Stark shift of 3-chlorobenzonitrile at 15 kV/cm

Treat 3-chlorobenzonitrile (SMILES N#Cc1cccc(Cl)c1) as a rigid rotor with principal axes a, b and c, ignoring nuclear spin. Its calculated dipole (B3LYP/def2-SVPD) is 2.6 D along the a axis and 3.07 D along the b axis. With no angular momentum about the field, a state is a function of the field's direction n = (x, y, z) in the frame (a, b, c). In GHz, with its rounded rotational constants, a coupling of 0.5034 per D·kV/cm and L = −i n×∇ on the unit sphere,

H = 2.75 L_x² + 0.878 L_y² + 0.666 L_z² − 19.6x − 23.2y.

Bound its lowest eigenvalue E, and how well 15 kV/cm orients the dipole. All claims are about this model, not about experiment.

Bounds, including derived ones and any figure marked "at least", are rounded outwards (lower ones down, upper ones up), and the field term's minimum is rounded down. Gaps and percentages come from the printed bounds.

The field term alone gives E ≥ −30.3711. To use the kinetic energy, take Barta's bound E ≥ min Hψ/ψ with ψ = exp(k·n). The linear part of this local energy is (1.544k_x − 19.6)x + (3.416k_y − 23.2)y, when k_z = 0, and the rest is −2.75(n×k)_x² − 0.878(n×k)_y² − 0.666(n×k)_z². Cancelling the linear part, with k ≈ (12.7, 6.79, 0), proves E ≥ −269, worse than before. The better choice k = (2, 1.9, 0) has

Hψ/ψ ≈ −16.512x − 16.71y − 2.404x² + 5.062xy − 2.664y² − 13.44z².

Add 13.44(x² + y² + z² − 1), which is zero, and complete the squares:

11.04(x + 0.2293y − 0.7481)² + 10.2(y − 0.6337)² + 0.0005z² − 23.711.

Done in exact fractions, this gives E ≥ −23.72.

From above, k = (2.6, 2.4, 0) has |⟨n⟩| = coth 2|k| − 1/(2|k|) = 0.858693, with |k| = 3.53836, and energy (0.858693/3.53836)(0.772·2.6² + 1.708·2.4² − 19.6·2.6 − 23.2·2.4). Hence E ≤ −22.22.

For a convergent ladder, keep the spherical harmonics up to J, and within the rest replace the field term by its minimum, about −30.3711. That lowers H and leaves only shell J + 1 coupled; higher shells lie above 0.666(J + 2)(J + 3) − 30.3711. At J = 0 the coupled levels solve E = −19.6²/[3(−28.83 − E)] − 23.2²/[3(−26.96 − E)], the rest of shell 1 lies at −26.74, and the bound is the least of all these.

J | lower | Ritz (upper) | gap/|E| | time
0 | −37 | 0 | 165% | 4 ms
1 | −33 | −16 | 76% | 4 ms
2 | −28.3 | −20.8 | 34% | 4 ms
3 | −24.0 | −22.0 | 8.9% | 5 ms
4 | −22.47 | −22.32 | 0.67% | 6 ms
5 | −22.3677 | −22.3588 | 0.040% | 8 ms
6 | −22.36291 | −22.36244 | 0.0021% | 10 ms
7 | −22.362699 | −22.362679 | 8.9×10⁻⁵% | 10 ms
8 | −22.362692 | −22.362691 | 4.5×10⁻⁶% | 20 ms

So the exponentials miss E by 6.1% from below and 0.64% from above, and the ladder passes them at J = 4 and J = 4. Second-order perturbation theory, −(19.6²/1.544 + 23.2²/3.416)/3 = −135, is too low by at least 110. Harmonic libration about the field, with quanta 6.360 and 10.94, gives half their sum less 30.3711, or −21.72, too high by at least 0.64. Taken alone, the dipole along a gives [−14.497, −14.496] and the dipole along b gives [−15.420, −15.419]; their sum is too low by at least 7.5.

E is concave in the field, and its slope against the relative field is −√(19.6² + 23.2²)⟨cos⟩, for the angle between dipole and field. At 14.85 and 15.15 kV/cm it is at least −22.10255 and −22.62306, against at most −22.36269 midway. So (−22.10255 + 22.36269)/0.01 ≤ √(19.6² + 23.2²)⟨cos⟩ ≤ (−22.36269 + 22.62306)/0.01, and for 3-chlorobenzonitrile ⟨cos⟩ lies in [0.85653, 0.85730]. The last Ritz state has ⟨n⟩ = (0.615, 0.602, 0), uncertified, for a dipole along (0.645, 0.764, 0). The next eigenvalue of this H, 1.544 above E without a field, lies in [−15.73685, −15.73683] by the last row's matrices, which is 6.62584 to 6.62587 above it.

Gaps and ratios use the printed bounds unless stated. Intermediate decimals and uncertified values are each rounded from full precision. The comparisons with E use the table's best bounds, which are tighter than the worked exponentials'.